The second electron miniband of a GaAs/AlGaAs superlattice with five layers in 17 nm

At zero in-plane momentum, an electron's envelope u(z) has H = −(d/dz) p (d/dz) + V, with p = (38.1/m) meV nm² for a relative mass m. These model layers repeat without end:

layer | material | d (nm) | V (meV) | m
1 | Al0.2Ga0.8As | 1.5 | 165 | 0.084
2 | GaAs | 5 | 0 | 0.067
3 | Al0.2Ga0.8As | 3.5 | 165 | 0.084
4 | GaAs | 5 | 0 | 0.067
5 | Al0.1Ga0.9As | 2 | 85 | 0.075

Enclose miniband 2 for all Bloch vectors, in meV.

All bounds are rounded outwards (lower ones down, upper ones up). Widths, gaps and percentages come from the printed bounds.

A free (Neumann) cut lets u jump, so it can only lower the levels. A hard (Dirichlet) one forces u = 0, and can only raise them. Neither leaves any dependence on the Bloch vector. Cutting all five interfaces leaves boxes with levels V + p(jπ/d)², from j = 0 if free and j = 1 if hard. Here p ≈ 453.57, 568.7, 453.57, 568.7, 508.0 and pπ²/d² ≈ 1990, 224.5, 365.4, 224.5, 1253. Rounded outwards, the free levels start 0, 0, 85 and the hard ones 225, 225, 531.

Cutting through the middles of layers 1 and 3 leaves two wells.

between layers | lowest free levels ≥ | lowest hard levels ≤
1 and 3 | 41.7, 193.5 | 100.1, 402.2
3 and 1 | 46.3, 158.9 | 71.0, 275.1

Sorted, these put miniband 2 in [46.3, 100.1] and miniband 3 above 158.9, which proves a gap between them.

Each level is certified by a count. A layer's solution with end values u and w gives ⟨H − E⟩ = a(u² + w²) − 2buw, where q = √(|E − V|/p), a = pq cot qd and b = pq/sin qd (hyperbolic if E < V). Adding these forms gives an exact Schur complement, a cyclic matrix in which neighbouring interfaces couple by −b (the last by +b if u is antiperiodic). So the levels below E number Σ ⌊qd/π⌋, over layers with E > V, plus that matrix's negative pivots (Wittrick–Williams).

By Floquet theory the bottom of miniband 2 is the second antiperiodic level. At E = 64.3, with p and q unrounded in the later columns:

layer | E − V | q | qd | a | b
1 | −100.7 | 0.4712 | 0.707 | 351.13 | 278.60
2 | 64.3 | 0.3363 | 1.681 | −21.22 | 192.39
3 | −100.7 | 0.4712 | 1.649 | 230.11 | 85.31
4 | 64.3 | 0.3363 | 1.681 | −21.22 | 192.39
5 | −20.7 | 0.2019 | 0.404 | 267.65 | 247.23

From the interface before layer 1, the diagonal is 618.78, 329.91, 208.89, 208.89, 246.43 and the corner entry 247.23. These rounded entries have pivots 619, 204, 27.9, −52.3, 8.1, of the same signs as the exact ones, so the count is 0 + 1 = 1 and the bottom is above 64.3.

The top of miniband 2 is the second periodic level. At E = 82.2:

layer | E − V | q | qd | a | b
1 | −82.8 | 0.4273 | 0.641 | 342.690 | 282.632
2 | 82.2 | 0.3802 | 1.901 | −74.103 | 228.549
3 | −82.8 | 0.4273 | 1.495 | 214.298 | 91.476
4 | 82.2 | 0.3802 | 1.901 | −74.103 | 228.549
5 | −2.8 | 0.0742 | 0.148 | 255.864 | 253.069

From the interface before layer 1, the diagonal is 598.554, 268.587, 140.195, 140.195, 181.761 and the corner entry −253.069. These rounded entries have pivots 599, 135, −246, 174, −0.40, of the same signs as the exact ones, so the count is 0 + 2 = 2 and the top is below 82.2.

Bisecting on the same count gives the levels for each choice of cut:

cut at | bottom ≥ | top ≤ | excess over the last row's width | time
every interface | 0 | 225 | 1161% | –
every barrier | 46.3 | 100.1 | 202% | 0.2 s
middle of layer 1 only | 54.8 | 90.3 | 99% | 72 ms on average
middle of layer 2 only | 62 | 173 | 522% | –
middle of layer 3 only | 63.82 | 82.43 | 4.3% | –
middle of layer 4 only | 59 | 169 | 517% | –
middle of layer 5 only | 58.8 | 88.5 | 66% | –
no cut | 64.35 | 82.19 | – | 58 ms

The free cut in layer 1 loses about 9.6 at the bottom. Adding γu² just after it and subtracting γu² just before it changes nothing in the uncut crystal, but makes the bound 61.92 at γ = 170, 64.35 at γ = 340 and 62.91 at γ = 670 meV nm. These γ are chosen from the uncut crystal's edge state, as about half, once and twice its p(du/dz)/u ≈ 337 there.

With no cut, the bottom is also at most 64.36 and the top at least 82.18, so the width lies in [17.82, 17.84]. Miniband 1 ends in [54.81, 54.82], so the gap below lies in [9.53, 9.55]. Miniband 3 starts in [172.80, 172.81], so the gap above lies in [90.61, 90.63].